Second-order bounds on the dipole moment μ_z of AlS⁻

AlS⁻ has a bond of 2.10 Å, with z pointing from Al to S. Ĥ is the Coulomb Hamiltonian of 10 electrons (20 more are frozen) in 8 orbitals: 7σ² 8σ² 3π⁴ 9σ² of Hartree–Fock (RHF) in aug-cc-pVDZ, and the span of their 3 most occupied MP2 natural virtuals. Its rounded integrals define a finite-basis problem, not the continuum one. Energies are in Eh, with totals counted from E(RHF) = −639.529 Eh. The Fock levels are 7σ −0.662 (88% on S), 8σ −0.255 (56% on S), 3π −0.141 (89% on S), 9σ −0.103 (71% on Al), 4π 0.379 and 10σ 0.598. Percentages are uncertified weights of orbitals on atoms and, below, of vectors in excitations i → a of the RHF determinant (only the largest are listed).

ψ is the lowest of 328 ¹A₁ states (in C₂v), and A is the dipole moment μ_z, Σqz over all charges q, about the centre of nuclear charge (in D). Operators are projected on these states. Enclose ⟨A⟩ in ψ with a width quadratic in the error of the trial states φ: the normalized Møller–Plesset wavefunctions through a given order. A sharp floor under the second level may be used. Bounds are rounded outwards. Widths are taken from the printed bounds; other table entries, intermediate steps and diagnostics use unrounded values.

As exceptions, shares of the width and ratios quoted in the text come from the printed numbers. The bound s on the sine of φ's angle to ψ is rounded up.

The one-electron matrix of A has the rounded eigenvalues −7.66, −4.78 (×2), −2.79, 1.94, 2.81 (×2), 9.83, and the frozen electrons add 10.43. Filling the unrounded ones from either end with 5 pairs gives A₋ = −25.8 ≤ A ≤ A₊ = 39.7. The second ¹A₁ level (95% 3π → 4π), rounded down, is β = 0.213. A verified Cholesky factorization of Ĥ − β plus a rank-one term proves that only ψ lies below it (this step needs the whole matrix, and is not timed below). Let E and a be the means in φ, r = (Ĥ − E)φ, σ = ‖r‖ and f = (A − a)φ. By Temple and Eckart, the sine of φ's angle to ψ is at most s = σ/√(σ² + (β − E)²).

For x ⊥ φ, subtracting [Ĥ, |x⟩⟨φ| − |φ⟩⟨x|] from A leaves ⟨A⟩ unchanged since ψ is an eigenstate (the hypervirial theorem). In φ, the mean becomes a′ = a − 2⟨r, x⟩ and the spread ρ = ‖f − Kx‖, where K is Ĥ − E projected off φ. Splitting ψ along and across φ then puts ⟨A⟩ between a′ ∓ 2sρ + s²(A∓ − a′ ∓ 2σ‖x‖), and solving Kx ≈ f removes the term linear in s.

Order 3 has E = −0.0497 and σ = 0.01227, so s = 0.01227/√(0.01227² + 0.2627²) ≈ 0.0467. It has a = −0.045, ‖f‖ = 7.154 and ⟨r, f⟩ = −0.00256. On f, K has mean 0.55031 and root mean square 0.56327, so the best multiple is x = (0.55031/0.56327²) f = 1.73 f, with ρ = 7.154×√(1 − (0.55031/0.56327)²) ≈ 1.53. With x minimizing ρ among m vectors f, Kf, …:
m | ms | ρ | ‖x‖ | a′ | 2sρ | lower | upper
0 | – | 7.15 | 0 | −0.045 | 0.667 | −0.8 | 0.8
1 | 0.9 | 1.53 | 12.4 | −0.036 | 0.142 | −0.24 | 0.20
2 | 4 | 0.900 | 13.0 | −0.028 | 0.0840 | −0.17 | 0.15
4 | 7 | 0.322 | 13.5 | −0.027 | 0.0300 | −0.12 | 0.09
8 | 11 | 0.0398 | 13.6 | −0.025 | 0.00371 | −0.09 | 0.07
16 | 14 | 5.43×10⁻⁵ | 13.6 | −0.025 | 5.07×10⁻⁶ | −0.09 | 0.07

At m = 8 the bounds are −0.025 − 0.00371 − 0.00218×(25.78 + 0.33) and −0.025 + 0.00371 + 0.00218×(39.72 + 0.33). The two terms in ρ are then 4.6% of the width, against 83% at m = 0. The last x is 46% 3π → 4π and 42% 9σ → 10σ, and its largest contributions to a′ − a are 0.043 (3π → 4π), −0.011 (3π² 9σ → 4π² 10σ) and −0.0061 (3π³ → 4π³).

Diagonalization gives −0.02394, from which these errors are counted. Each row uses the first m within 15% of its best width, and the last column divides its width by 0.527, the distance from RHF's −0.551 to the uncertified true −0.024 (A₋ or A₊ marks a bound no better than that):
φ | dimension | σ | s | error of a | of the last a′ | width at m = 0 | m used | lower | upper | relative width
RHF | 1 | 0.235 | 0.741 | −0.53 | −0.060 | 61 | 2 | −21 | 29 | 95
order 1 | 44 | 0.0826 | 0.305 | −0.28 | −0.0098 | 16 | 4 | −3.0 | 4.2 | 14
order 2 | 251 | 0.0308 | 0.117 | 0.046 | −0.0039 | 4.4 | 8 | −0.40 | 0.54 | 1.8
order 3 | 328 | 0.0123 | 0.0467 | −0.021 | −0.00057 | 1.6 | 8 | −0.09 | 0.07 | 0.30
order 4 | 328 | 0.00485 | 0.0185 | 0.0041 | −0.00010 | 0.56 | 8 | −0.035 | −0.009 | 0.049
order 6 | 328 | 0.000809 | 0.00308 | −0.00016 | −3.4×10⁻⁶ | 0.090 | 16 | −0.02419 | −0.02356 | 0.0012

From order 1 to order 6, s falls 99-fold, the plain width 180-fold and the corrected one 11000-fold. The RHF value, −0.551168, is first excluded by order 2, and order 6 proves that correlation in this space raises ⟨A⟩ by 0.52697 to 0.52761 D. ⟨A⟩ is negative, as order 4 is the first to prove. Of the uncertified shift, 0.527, changes of occupation (chiefly 8σ −0.021, 3π −0.061, 9σ −0.013, 4π +0.074 and 10σ +0.025) supply 0.266. The other 0.261 is off-diagonal, A_pq times the density matrix, with its largest terms from 3π–4π (4×2.95×0.0281 ≈ 0.33), 9σ–10σ (2×4.01×(−0.0162) ≈ −0.13) and 8σ–9σ (2×5.56×0.00612 ≈ 0.068).

Changing Al–S from 2.10 Å, with new orbitals, order 6 gives:
Al–S | RHF | range | s | m | ρ | a′ | lower | upper
1.80 Å | 1.41 | [−26.3, 34.6] | 0.0016 | 16 | 2.0×10⁻⁵ | 1.77356 | 1.77348 | 1.77364
2.50 Å | −3.38 | [−28.3, 42.9] | 0.029 | 8 | 0.030 | −2.662 | −2.685 | −2.624
2.80 Å | −5.38 | [−32, 44.9] | 0.12 | 8 | 0.096 | −4.5 | −5.0 | −3.8
3.40 Å | −7.78 | [−41.8, 45.9] | 0.23 | 8 | 0.27 | −7.1 | −9.2 | −4.0

So ⟨A⟩ falls at each step up to 2.80 Å, and it has opposite signs at 1.80 Å and 2.10 Å.